The mixture A₄B₄C₄ in a two-dimensional trap, with Gaussian forces

Four bosons A of mass 1, four bosons B of mass 1 and four bosons C of mass 3 move in ℝ², each with p²/2m + ½mx² (ħ = ω = 1). A pair at distance r has V = 0.4 exp(−r²/4) for AA, V = −0.2 exp(−r²/4) for AB, V = −0.6 exp(−r²/4) for AC, V = −0.4 exp(−r²/4) for BB, V = −0.8 exp(−r²/4) for BC and V = 0 for CC. E is the ground-state energy.

Bounds, including those on the pairs' levels, are rounded outwards (lower ones down, upper ones up); a tiny safety margin can shift even round values. The gap and percentages come from the printed numbers.

The total mass is 4 + 4 + 12 = 20. Post's identity makes H − 1 a sum of pair terms ½wp² + ½kr² + V, with k = mm′/20 and w = (m + m′)²/(20mm′). Bazley's projection certifies their levels.
pair | number | k | w | √(wk) | first order | level ≥
AA | 6 | 1/20 | 1/5 | 0.1000 | 0.1000 + 0.2667 | 0.3073
AB | 16 | 1/20 | 1/5 | 0.1000 | 0.1000 − 0.1333 | −0.0420
AC | 16 | 3/20 | 4/15 | 0.2000 | 0.2000 − 0.4500 | −0.2746
BB | 6 | 1/20 | 1/5 | 0.1000 | 0.1000 − 0.2667 | −0.1957
BC | 16 | 3/20 | 4/15 | 0.2000 | 0.2000 − 0.6000 | −0.4404
CC | 6 | 9/20 | 1/5 | 0.3000 | 0.3000 + 0 | 0.2999
So E ≥ 1 + 6 × 0.3073 − 16 × 0.0420 − 16 × 0.2746 − 6 × 0.1957 − 16 × 0.4404 + 6 × 0.2999 = −8.6430.

The internal kinetic energy of A₄, B₄ and C₄ can be reshared, since any normalized mix of pᵢ − P/N, pⱼ − P′/N′ and two species' relative momentum is conjugate to r, with P and P′ their total momenta. A share s from N bosons of total mass M gives like pairs w = 4s/M, and n unlike pairs √w = Σ√(s(N − 1)²/Mn) + √((M + M′)²/20MM′n). A gives 0.049 (was 1/5) to AA, 0.223 (was 1/5) to AB and 0.728 (was 3/5) to AC; B gives 0.152 (was 1/5) to AB, 0.241 (was 1/5) to BB and 0.607 (was 3/5) to BC; C gives 0.283 (was 1/5) to AC, 0.347 (was 1/5) to BC and 0.37 (was 3/5) to CC (0.81 s to optimize).
pair | w, rounded down | √(wk) | first order | level ≥
AA | 0.049 × 1 ≥ 0.049000 | 0.04950 | 0.0495 + 0.3206 | 0.2765
AB | [√(0.223 × 9/64) + √(0.152 × 9/64) + √(1/80)]² ≥ 0.18930 | 0.09729 | 0.0973 − 0.1345 | −0.0459
AC | [√(0.728 × 9/64) + √(0.283 × 3/64) + √(1/60)]² ≥ 0.31836 | 0.2185 | 0.2185 − 0.4398 | −0.2464
BB | 0.241 × 1 ≥ 0.24100 | 0.1098 | 0.1098 − 0.2583 | −0.1777
BC | [√(0.607 × 9/64) + √(0.347 × 3/64) + √(1/60)]² ≥ 0.30118 | 0.2125 | 0.2125 − 0.5907 | −0.4193
CC | 0.37 × 1/3 ≥ 0.12333 | 0.23558 | 0.2356 + 0 | 0.2355
Now E ≥ 1 + 6 × 0.2765 − 16 × 0.0459 − 16 × 0.2464 − 6 × 0.1777 − 16 × 0.4193 + 6 × 0.2355 = −8.3798.

From above take exp(−½Σar²), with a = 0.015 for AA, 0.073 for AB, 0.23 for AC, 0.092 for BB, 0.25 for BC and 0.48 for CC. A pair has ⟨r²⟩ = R and ⟨exp(−r²/4)⟩ = (1 + R/4)^(−1), where R is its resistance in a network of conductances a. Modes within A have stiffness 4 × 0.015 + 4 × 0.073 + 4 × 0.23 = 1.272, within B have stiffness 4 × 0.073 + 4 × 0.092 + 4 × 0.25 = 1.66 and within C have stiffness 4 × 0.23 + 4 × 0.25 + 4 × 0.48 = 3.84. Energies are rounded up.
pair | R | (1/2)a(1/m + 1/m′) | (1/2)kR | ⟨V⟩ | all such pairs
AA | 2/1.272 ≈ 1.5723 | 0.01500 | 0.03931 | 0.28714 | 2.04870
AB | (3/4)/1.272 + (3/4)/1.66 + 1/3.0847 ≈ 1.36561 | 0.07300 | 0.03415 | −0.14909 | −0.67104
AC | (3/4)/1.272 + (3/4)/3.84 + 1/4.584 ≈ 1.0031 | 0.15334 | 0.07524 | −0.47970 | −4.01792
BB | 2/1.66 ≈ 1.20482 | 0.09200 | 0.03013 | −0.30740 | −1.11162
BC | (3/4)/1.66 + (3/4)/3.84 + 1/4.8866 ≈ 0.85176 | 0.16667 | 0.06389 | −0.65955 | −6.86384
CC | 2/3.84 ≈ 0.52083 | 0.16000 | 0.11719 | 0 | 1.66314
With the centre of mass, E ≤ −7.9525.

So −8.3798 ≤ E ≤ −7.9525. The gap 0.4273 is 1.8% of the trial state's Σ|⟨V⟩| = 24.2, and resharing closed 38% of Post's. Gaussians of the unrounded widths overshoot the reshared levels by totals of 0.3932 for AA, 0.0043 for AB, 0.0101 for AC, 0.0027 for BB, 0.0070 for BC and 0.0005 for CC, leaving 0.0095 for the trial state's extra kinetic energy and rounding. Attraction wins, as E is below the free 12. Without the trap this state has internal energy −12.844 or less, so some of the atoms bind by themselves.

Changing only AB gives:
V for AB | A's share to AB | Post | reshared | upper
0.2 exp(−r²/4) | 0.03 | −4.445 | −3.860 | −3.283
−0.1 exp(−r²/4) | 0.174 | −7.477 | −7.188 | −6.767
−0.4 exp(−r²/4) | 0.31 | −11.103 | −10.811 | −10.356